SU(2) electrons at fillings 1/5, 9/10 and 3/2 of graphene's N = 2 Landau level, near a weaker dielectric

Electrons with two degenerate flavours on the infinite plane are confined to graphene's N = 2 Landau level, with ν particles per flux quantum. Lengths are in magnetic lengths ℓ, and energies in e²/ℓ. A half-space with 0.25 times the host's permittivity begins at distance 0.8, which gives each unit charge an image 0.6. The pair potential is v(r) = 1/r + 0.6/√(r² + 2.56), with transform v̂(k) = 2π(1 + 0.6 exp(−1.6k))/k. The level's form factor is F = 1 − (3/4)x + (1/16)x², with x = k². We bound ε, the least interaction energy per particle less the uniform mean field, over all flavour states, in this projected model.

Bounds are rounded outwards: lower ones and their terms down, and upper ones (the trial states' energies) up. Gaps and percentages come from the printed numbers.

The guiding centres Rⱼ have a structure factor s = ⟨|Σⱼ exp(ik·Rⱼ)|²⟩/N ≥ 0, averaged over angles and without the mean density's peak. Write x = k² and [f] = ∫s f exp(−x/2) dx. A particle has on average aₘ = 2ν − 2(−1)ᵐ + [Lₘ] ≥ 0 partners of relative angular momentum m, with Laguerre's Lₘ(x). Swapping a pair's flavours gives −(−1)ᵐ, so the SU(2) generators' structure factor, also nonnegative, has moments [Lₘ]′ = 3 − (3/2)aₘ for even m and −3 + (1/2)aₘ for odd m. Pairs of holes can't be negative in number either, so aₘ ≥ 12 − 12/ν for odd m and 4 − 4/ν for even m. With U = (1 − (3/4)x + (1/16)x²)² v̂/(4π), ε = ε₀ + [U]/2, where ε₀ = −½∫U exp(−x/2) dx = −0.462599, rounded down. Since s ≥ 0, any W ≤ U has [W] ≤ [U], and any Y ≥ 0 has [Y] ≥ 0. A certificate is a W whose moment the constraints bound from below. Interval arithmetic proves each inequality for all x > 0.

ν = 1/5.
W = 0.1155L₀ + 0.02875L₁ + 0.06515L₂ + 0.05365L₃ + 0.02755L₄ + 0.00585L₅ = 0.29645 − 0.45945x + 0.4499x²/2 − 0.22235x³/6 + 0.0568x⁴/24 − 0.00585x⁵/120 ≤ U
Y = 0.0002L₀ − 0.0001L₁ + 0.0001L₂ − 0.0001L₃ + 0.0001L₄ − 0.0001L₅ = 0.0001 + 0.0003x − 0.0006x²/2 + 0.0007x³/6 − 0.0004x⁴/24 + 0.0001x⁵/120 ≥ 0

x | 0.5 | 1 | 1.5 | 2.5 | 4 | 5.7 | 9.5 | 13.8
U | 0.3464 | 0.0547 | 0.0001 | 0.0777 | 0.2561 | 0.3286 | 0.0382 | 0.8783
W | 0.1185 | 0.0272 | −0.00005 | 0.0624 | 0.2421 | 0.3282 | −0.0350 | 0.8375
Y | 0.0002 | 0.0002 | 0.0002 | 0.0002 | 0.0006 | 0.0011 | 0.0046 | 0.0663

So [W] − [Y]′ = 0.2378 − 0.5929ν + 0.1158a₀ + 0.0288a₁ + 0.0653a₂ + 0.0537a₃ + 0.0277a₄ + 0.0059a₅, and ε ≥ −0.46260 + 0.05961 = −0.40299.

ν = 9/10. No short certificate was found that gains much.

ν = 3/2.
W = 0.053895L₀ − 0.000005L₁ + 0.035115L₂ + 0.02902L₃ + 0.01402L₄ + 0.0009L₅ = 0.132945 − 0.217865x + 0.215295x²/2 − 0.0941x³/6 + 0.01852x⁴/24 − 0.0009x⁵/120 ≤ U
Y = 0.00001L₀ − 0.00001L₁ + 0.00001L₂ = 0.00001 − 0.00001x + 0.00001x²/2 ≥ 0

x | 0.5 | 1 | 1.6 | 2.4 | 4 | 9.2 | 9.6 | 15
U | 0.3464 | 0.0547 | 0.0007 | 0.0656 | 0.2561 | 0.0616 | 0.0314 | 1.879
W | 0.0490 | 0.0078 | 0.0007 | 0.0383 | 0.1700 | 0.0613 | 0.0292 | 1.525
Y | 6×10⁻⁶ | 5×10⁻⁶ | 7×10⁻⁶ | 0.00001 | 0.0001 | 0.0003 | 0.0004 | 0.0010

So [W] − [Y]′ ≥ 0.00439 + 0.05391(a₀ − 4/3) + 0.03513(a₂ − 4/3) + 0.02902(a₃ − 4) + 0.01402(a₄ − 4/3) + 0.0009(a₅ − 4), and ε ≥ −0.46260 + 0.00219 = −0.46041.

Upper bounds come from Hartree–Fock states with full flavours and one partly filled. Uniform occupation f of a flavour gives its particles fε₀.

State | ν = 1/5 | ν = 9/10 | ν = 3/2
uniform occupation | −0.0925 | −0.4163 | −0.3854
stripes | −0.3249 (period 5.7) | −0.4404 (period 7) | −0.4409 (period 5.6)
triangular Wigner crystal | −0.3682 | −0.4464 (of holes) | −0.4328
triangular crystal of 2-particle bubbles | −0.3264 | −0.4329 (of holes) | −0.4404
triangular crystal of 3-particle bubbles | −0.2388 | – | −0.4410
triangular crystal of 4-particle bubbles | – | – | −0.4378

Optimized lower bounds follow, first from the pair constraints up to a given m, and last with one group of them left out.

Constraints | ν = 1/5 | ν = 9/10 | ν = 3/2 | Time
s ≥ 0 alone | −0.4626 | −0.4626 | −0.4626 | –
m ≤ 1 | −0.4626 | −0.4626 | −0.4626 | 0.05 s
m ≤ 3 | −0.4393 | −0.4626 | −0.4622 | 0.06 s
m ≤ 5 | −0.4016 | −0.4626 | −0.4604 | 0.09 s
m ≤ 7 | −0.3987 | −0.4626 | −0.4602 | 0.1 s
m ≤ 11 | −0.3987 | −0.4626 | −0.4601 | 0.2 s
m ≤ 15 | −0.3985 | −0.4626 | −0.4601 | 0.2 s
m ≤ 19 | −0.3983 | −0.4626 | −0.4601 | 0.3 s
m ≤ 19 without aₘ ≥ 0 | −0.4626 | −0.4626 | −0.4601 | –
m ≤ 19 without the flavour channel | −0.3983 | −0.4626 | −0.4601 | –
m ≤ 19 without hole pairs | – | – | −0.4626 | –

With gaps relative to the best trial energy:
At ν = 1/5, −0.3983 ≤ ε ≤ −0.3682 (8.2%); at maximal polarization, the pair constraints of the one partly filled flavour give ε ≥ −0.3980.
At ν = 9/10, −0.4626 ≤ ε ≤ −0.4464 (3.6%); at maximal polarization, the pair constraints of the one partly filled flavour give ε ≥ −0.4474.
At ν = 3/2, −0.4601 ≤ ε ≤ −0.4410 (4.3%); at maximal polarization, the pair constraints of the one partly filled flavour give ε ≥ −0.4597.

The first amplitudes at the relaxations' optima are uncertified, and 0 means under 0.0005. They're left out for ν = 9/10.

m | 0 | 1 | 2 | 3 | 4 | 5 | 6 | 7
pseudopotential Vₘ | 0.747 | 0.579 | 0.558 | 0.496 | 0.429 | 0.371 | 0.335 | 0.309
ν = 1/5: aₘ with pair constraints | 0 | 0 | 0 | 0 | 0 | 0 | 0 | 0
in the best trial state | 0 | 0.01 | 0 | 0.17 | 0 | 0.71 | 0 | 1.39
ν = 3/2: aₘ with pair constraints | 1.33 | 4.62 | 1.33 | 4.00 | 1.33 | 4.54 | 2.70 | 4.00